Replacing the long-range repulsion in a 12-dot piece of the triangular lattice by a short-range lower bound

The dots, with one orbital each, lie on a triangular grid:

   1
 2   3   4   5   6
       7   8   9  10
        11  12

The 21 nearest-neighbour bonds are 1–2–3–4–5–6, 7–8–9–10, 11–12, 1–3, 3–7, 4–7, 4–8, 5–8, 5–9, 6–9, 6–10, 7–11, 8–11, 8–12 and 9–12. The Hamiltonian is H = −t Σ hᵢⱼ + U Σ nᵢ↑nᵢ↓ + Σ Vᵢⱼnᵢnⱼ, where hᵢⱼ = Σσ (c†ᵢσ cⱼσ + h.c.) hops along a bond. Here t = 1 and U = 20, so energies are in units of t. The last sum has each pair of dots once. At r spacings apart, Vᵢⱼ is 8/r rounded to 0.01.

E₀ is the lowest energy of this finite extended Hubbard model with four electrons. How much of the repulsion can a short-range model keep, while staying below it as an operator?

Bounds are rounded outwards (lower ones down, upper ones up), and the uniform repulsion W is rounded down. Errors come from the printed numbers.

Up to one-body terms the repulsion is ½Σᵢⱼ Vᵢⱼnᵢnⱼ, with Vᵢᵢ = U. Some of its rows are:
dot 1: 20.00, 8.00, 8.00, 4.62, 3.02, 2.22, 4.00, 3.02, 2.31, 1.84, 2.67, 2.22
dot 2: 8.00, 20.00, 8.00, 4.00, 2.67, 2.00, 4.62, 3.02, 2.22, 1.75, 3.02, 2.31
dot 3: 8.00, 8.00, 20.00, 8.00, 4.00, 2.67, 8.00, 4.62, 3.02, 2.22, 4.00, 3.02
dot 4: 4.62, 4.00, 8.00, 20.00, 8.00, 4.00, 8.00, 8.00, 4.62, 3.02, 4.62, 4.00
dot 5: 3.02, 2.67, 4.00, 8.00, 20.00, 8.00, 4.62, 8.00, 8.00, 4.62, 4.00, 4.62
dot 6: 2.22, 2.00, 2.67, 4.00, 8.00, 20.00, 3.02, 4.62, 8.00, 8.00, 3.02, 4.00

Put xᵢ = nᵢ − ρᵢ, with ρ = (0.46, 0.49, 0.13, 0.31, 0.24, 0.28, 0.26, 0.21, 0.14, 0.69, 0.45, 0.34) rounded from the density of H's numerical ground state, so that Σxᵢ = 0; all eigenvalues below are on such neutral vectors. If V − W is positive semidefinite on them, dropping ½x·(V − W)x can only lower the energy. This is Onsager's argument, and it leaves the repulsion W and a one-body potential. The simpler model's ground state, tried in the full H, also gives an upper bound. A uniform on-site W can be as large as V's least eigenvalue, 8.966, whose charge pattern is (0.04, 0.10, −0.29, 0.49, −0.39, 0.10, −0.07, −0.29, 0.51, −0.23, 0.23, −0.20). With W = 8.96, the dropped term's mean in H's numerical ground state is spread over V's eigenvectors as follows.

eigenvalue v | ⟨x²⟩ along it | ½(v − 8.96)⟨x²⟩
8.966 | 0.2472 | 0.001
9.187 | 0.2396 | 0.027
9.676 | 0.2905 | 0.104
10.904 | 0.2862 | 0.278
11.208 | 0.2738 | 0.308
12.045 | 0.4292 | 0.662
12.986 | 0.2737 | 0.551
15.146 | 0.1457 | 0.451
19.504 | 0.1225 | 0.646
24.231 | 0.0597 | 0.456
32.246 | 0.0422 | 0.491

A small semidefinite program then chooses, for each of three ranges, a W that is positive semidefinite on neutral vectors and makes that mean nearly least, and V − W ⪰ 0 is checked exactly after rounding. The longest-ranged W is not shown. The table has each entry where some W isn't 0.

dot or pair | V | W on-site | W up to one bond
1 | 20.00 | 11.84 | 15.51
2 | 20.00 | 11.56 | 16.11
3 | 20.00 | 8.76 | 14.28
4 | 20.00 | 8.61 | 13.16
5 | 20.00 | 7.74 | 14.53
6 | 20.00 | 10.46 | 14.76
7 | 20.00 | 7.71 | 12.35
8 | 20.00 | 9.72 | 13.67
9 | 20.00 | 7.07 | 12.06
10 | 20.00 | 11.19 | 14.32
11 | 20.00 | 10.28 | 15.30
12 | 20.00 | 10.25 | 14.46
1–2 | 8.00 | 0 | 4.24
1–3 | 8.00 | 0 | 3.69
2–3 | 8.00 | 0 | 3.74
3–4 | 8.00 | 0 | 2.42
3–7 | 8.00 | 0 | 2.07
4–5 | 8.00 | 0 | 2.76
4–7 | 8.00 | 0 | 2.02
4–8 | 8.00 | 0 | 2.06
5–6 | 8.00 | 0 | 3.14
5–8 | 8.00 | 0 | 2.48
5–9 | 8.00 | 0 | 2.17
6–9 | 8.00 | 0 | 1.92
6–10 | 8.00 | 0 | 3.01
7–8 | 8.00 | 0 | 2.20
7–11 | 8.00 | 0 | 2.41
8–9 | 8.00 | 0 | 2.14
8–11 | 8.00 | 0 | 3.11
8–12 | 8.00 | 0 | 3.18
9–10 | 8.00 | 0 | 1.72
9–12 | 8.00 | 0 | 2.06
11–12 | 8.00 | 0 | 3.49

Each interacting model's energy is certified by Cholesky factorization in every spin sector, in about 2.3 s. The best determinant found, with Sᶻ = 1, gives 13.757, which is 0.679 above the last row's upper bound. Errors are measured from that bound, as shares of this correlation energy.

W | largest eigenvalue of V − W | dropped term's mean in H's state | Σ⟨nᵢ↑nᵢ↓⟩ in the simpler model | E₀ ≥ | E₀ ≤ | lower bound's error
none (Hartree) | 32.25 | 14.773 | 0.49 | −7.470 | 21.636 | 3026%
uniform on-site | 23.29 | 3.975 | 0.07 | 7.579 | 15.677 | 810%
on-site | 22.43 | 2.911 | 0.06 | 8.822 | 15.507 | 627%
up to one bond | 11.05 | 0.870 | 0.02 | 12.133 | 13.165 | 139%
up to two bonds | 1.35 | 0.181 | 0.02 | 12.892 | 13.082 | 27%
all of V | 0.00 | 0.000 | 0.02 | 13.077 | 13.078 | –

A lower bound loses the dropped mean plus whatever the simpler model gains by relaxing: in the row “on-site”, 2.911 + 1.345 = 4.256. Cutting V off in the fluctuations x, while keeping the one-body potential, isn't safe. Taking U alone or U and the bonds' Vᵢⱼ as W leaves least eigenvalues of −11.03 and −12.30 in V − W, and gives energies of about 19.369 and 12.840, the first of which is above E₀.